Rotating before bounding: eight Pauli strings on five qubits

Each site has a spin ½ with Pauli matrices X, Y, Z, and a string is a product of these. Enclose the lowest eigenvalue E₀ of
  (a) H = −2X₃ − 2X₅ + 2Y₅ + Y₁Z₃ − Z₁X₅ + Y₂X₅ − 2X₂Z₅ − X₃Y₄X₅
  (b) H = −X₃ − X₅ − Y₅ − Y₁Z₃ + Z₁X₅ + Y₂X₅ − X₂Z₅ + X₃Y₄X₅

Bounds, including intermediate ones, are rounded outwards (lower ones down, upper ones up). Percentages come from the rounded numbers as printed.

(a) A sum Σ aP of mutually anticommuting strings squares to Σ a², so it is at least −√(Σ a²). Splitting the terms into such groups,
  −2X₃ + Y₁Z₃ ≥ −√(4 + 1) = −√5
  −2X₅ − 2X₂Z₅ + 2Y₅ ≥ −√(4 + 4 + 4) = −2√3
  −Z₁X₅ + Y₂X₅ − X₃Y₄X₅ ≥ −3 (term by term)
and E₀ ≥ −3 − 2√3 − √5 ≥ −8.7002.

A unitary U = exp(iθG/2) keeps the spectrum but changes this bound, so G and θ can be chosen to improve it. A string P that anticommutes with G becomes U†PU = cP + i·sPG, where c = cos θ and s = sin θ. G = Z₁X₂Y₅ with c = 0.96, s = −0.28 sends
  −2X₅ → −1.92X₅ − 0.56Z₁X₂Z₅, Y₁Z₃ → 0.96Y₁Z₃ + 0.28X₁X₂Z₃Y₅, −Z₁X₅ → −0.96Z₁X₅ − 0.28X₂Z₅, −2X₂Z₅ → −1.92X₂Z₅ + 0.56Z₁X₅, −X₃Y₄X₅ → −0.96X₃Y₄X₅ − 0.28Z₁X₂X₃Y₄Z₅
and gives H′ = −2X₃ − 1.92X₅ − 0.56Z₁X₂Z₅ + 2Y₅ + 0.96Y₁Z₃ + 0.28X₁X₂Z₃Y₅ − 0.4Z₁X₅ − 2.2X₂Z₅ + Y₂X₅ − 0.96X₃Y₄X₅ − 0.28Z₁X₂X₃Y₄Z₅.
G = Z₅ with c = 0.6, s = 0.8 sends
  −1.92X₅ → −1.152X₅ − 1.536Y₅, 2Y₅ → 1.2Y₅ − 1.6X₅, 0.28X₁X₂Z₃Y₅ → 0.168X₁X₂Z₃Y₅ − 0.224X₁X₂Z₃X₅, −0.4Z₁X₅ → −0.24Z₁X₅ − 0.32Z₁Y₅, Y₂X₅ → 0.6Y₂X₅ + 0.8Y₂Y₅, −0.96X₃Y₄X₅ → −0.576X₃Y₄X₅ − 0.768X₃Y₄Y₅
and gives H″ = −2X₃ − 2.752X₅ − 0.336Y₅ − 0.56Z₁X₂Z₅ + 0.96Y₁Z₃ + 0.168X₁X₂Z₃Y₅ − 0.224X₁X₂Z₃X₅ − 0.24Z₁X₅ − 0.32Z₁Y₅ − 2.2X₂Z₅ + 0.6Y₂X₅ + 0.8Y₂Y₅ − 0.576X₃Y₄X₅ − 0.768X₃Y₄Y₅ − 0.28Z₁X₂X₃Y₄Z₅.

Grouping again,
  −2X₃ + 0.96Y₁Z₃ − 0.224X₁X₂Z₃X₅ ≥ −2.23
  −2.752X₅ − 2.2X₂Z₅ + 0.168X₁X₂Z₃Y₅ − 0.768X₃Y₄Y₅ ≥ −3.61
  −0.24Z₁X₅ − 0.28Z₁X₂X₃Y₄Z₅ − 0.32Z₁Y₅ ≥ −0.489
  0.6Y₂X₅ + 0.8Y₂Y₅ ≥ −1
  −0.576X₃Y₄X₅ − 0.56Z₁X₂Z₅ − 0.336Y₅ ≥ −0.871
so E₀ ≥ −8.2.

For an upper bound, use the original H and take these blocks side by side (unnormalized, with Z = 1 on ↑):
  7|↑↑⟩ + 7|↑↓⟩ − i|↓↑⟩ + i|↓↓⟩ on sites 1 and 3, with ⟨Z₁⟩ = ⟨X₃⟩ = 24/25, ⟨Y₁Z₃⟩ = −7/25
  (2 + 5i)|↑↑⟩ + (2 + 5i)|↑↓⟩ + 6|↓↑⟩ + (4 − 4i)|↓↓⟩ on sites 2 and 5, with ⟨X₅⟩ = 53/63, ⟨Y₅⟩ = −8/21, ⟨X₂Z₅⟩ = 8/21, ⟨Y₂X₅⟩ = −58/63
  |↑⟩ + i|↓⟩ on site 4, with ⟨Y₄⟩ = 1
A term's mean is the product of its parts' means in the blocks. This gives ⟨H⟩ = −2·(24/25) − 2·(53/63) + 2·(−8/21) − 7/25 − (24/25)·(53/63) − 58/63 − 2·(8/21) − (24/25)·(53/63) = −1787/225 ≤ −7.9422.

Hence −8.2 ≤ E₀ ≤ −7.9422, a gap of 3.2% of the trial energy's depth below the spectrum's mean (at 0). Numerically (uncertified) E₀ ≈ −7.9676, so the lower bound has 90% of the slack.

(b) Grouping the terms,
  −Y₁Z₃ + Z₁X₅ ≥ −√(1 + 1) = −√2
  X₃Y₄X₅ − X₂Z₅ − Y₅ ≥ −√(1 + 1 + 1) = −√3
  −X₃ − X₅ + Y₂X₅ ≥ −3 (term by term)
and E₀ ≥ −3 − √2 − √3 ≥ −6.1463.

G = X₂Y₅ with c = 0.6, s = 0.8 sends
  −X₅ → −0.6X₅ + 0.8X₂Z₅, Z₁X₅ → 0.6Z₁X₅ − 0.8Z₁X₂Z₅, −X₂Z₅ → −0.6X₂Z₅ − 0.8X₅, X₃Y₄X₅ → 0.6X₃Y₄X₅ − 0.8X₂X₃Y₄Z₅
and gives H′ = −X₃ − 1.4X₅ + 0.2X₂Z₅ − Y₅ − Y₁Z₃ + 0.6Z₁X₅ − 0.8Z₁X₂Z₅ + Y₂X₅ + 0.6X₃Y₄X₅ − 0.8X₂X₃Y₄Z₅.
G = Y₁Y₃ with c = 0.6, s = 0.8 sends
  −X₃ → −0.6X₃ + 0.8Y₁Z₃, −Y₁Z₃ → −0.6Y₁Z₃ − 0.8X₃, 0.6Z₁X₅ → 0.36Z₁X₅ + 0.48X₁Y₃X₅, −0.8Z₁X₂Z₅ → −0.48Z₁X₂Z₅ − 0.64X₁X₂Y₃Z₅, 0.6X₃Y₄X₅ → 0.36X₃Y₄X₅ − 0.48Y₁Z₃Y₄X₅, −0.8X₂X₃Y₄Z₅ → −0.48X₂X₃Y₄Z₅ + 0.64Y₁X₂Z₃Y₄Z₅
and gives H″ = −1.4X₃ + 0.2Y₁Z₃ − 1.4X₅ + 0.2X₂Z₅ − Y₅ + 0.36Z₁X₅ + 0.48X₁Y₃X₅ − 0.48Z₁X₂Z₅ − 0.64X₁X₂Y₃Z₅ + Y₂X₅ + 0.36X₃Y₄X₅ − 0.48Y₁Z₃Y₄X₅ − 0.48X₂X₃Y₄Z₅ + 0.64Y₁X₂Z₃Y₄Z₅.

Grouping again,
  −1.4X₃ + 0.48X₁Y₃X₅ − 0.64X₁X₂Y₃Z₅ ≥ −1.613
  0.2Y₁Z₃ + 0.36Z₁X₅ − 0.48Z₁X₂Z₅ ≥ −0.633
  −1.4X₅ − 0.48X₂X₃Y₄Z₅ + 0.64Y₁X₂Z₃Y₄Z₅ − Y₅ ≥ −1.898
  Y₂X₅ ≥ −1
  0.36X₃Y₄X₅ − 0.48Y₁Z₃Y₄X₅ + 0.2X₂Z₅ ≥ −0.633
so E₀ ≥ −5.777.

For an upper bound, use the original H and take these blocks side by side:
  −i|↑↑⟩ + i|↑↓⟩ + 6|↓↑⟩ + 6|↓↓⟩ on sites 1 and 3, with ⟨Z₁⟩ = −35/37, ⟨X₃⟩ = 35/37, ⟨Y₁Z₃⟩ = 12/37
  6|↑↑⟩ + (5 + 3i)|↑↓⟩ + (2 − 5i)|↓↑⟩ + (1 − 5i)|↓↓⟩ on sites 2 and 5, with ⟨X₅⟩ = 114/125, ⟨Y₅⟩ = 26/125, ⟨X₂Z₅⟩ = 44/125, ⟨Y₂X₅⟩ = −122/125
  |↑⟩ − i|↓⟩ on site 4, with ⟨Y₄⟩ = −1
This gives ⟨H⟩ = −35/37 − 114/125 − 26/125 − 12/37 + (−35/37)·(114/125) − 122/125 − 44/125 + (35/37)·(−1)·(114/125) ≤ −5.4436.

Hence −5.777 ≤ E₀ ≤ −5.4436, a gap of 6.1% of the trial energy's depth below the spectrum's mean (at 0). Numerically E₀ ≈ −5.4648, so the lower bound has 94% of the slack.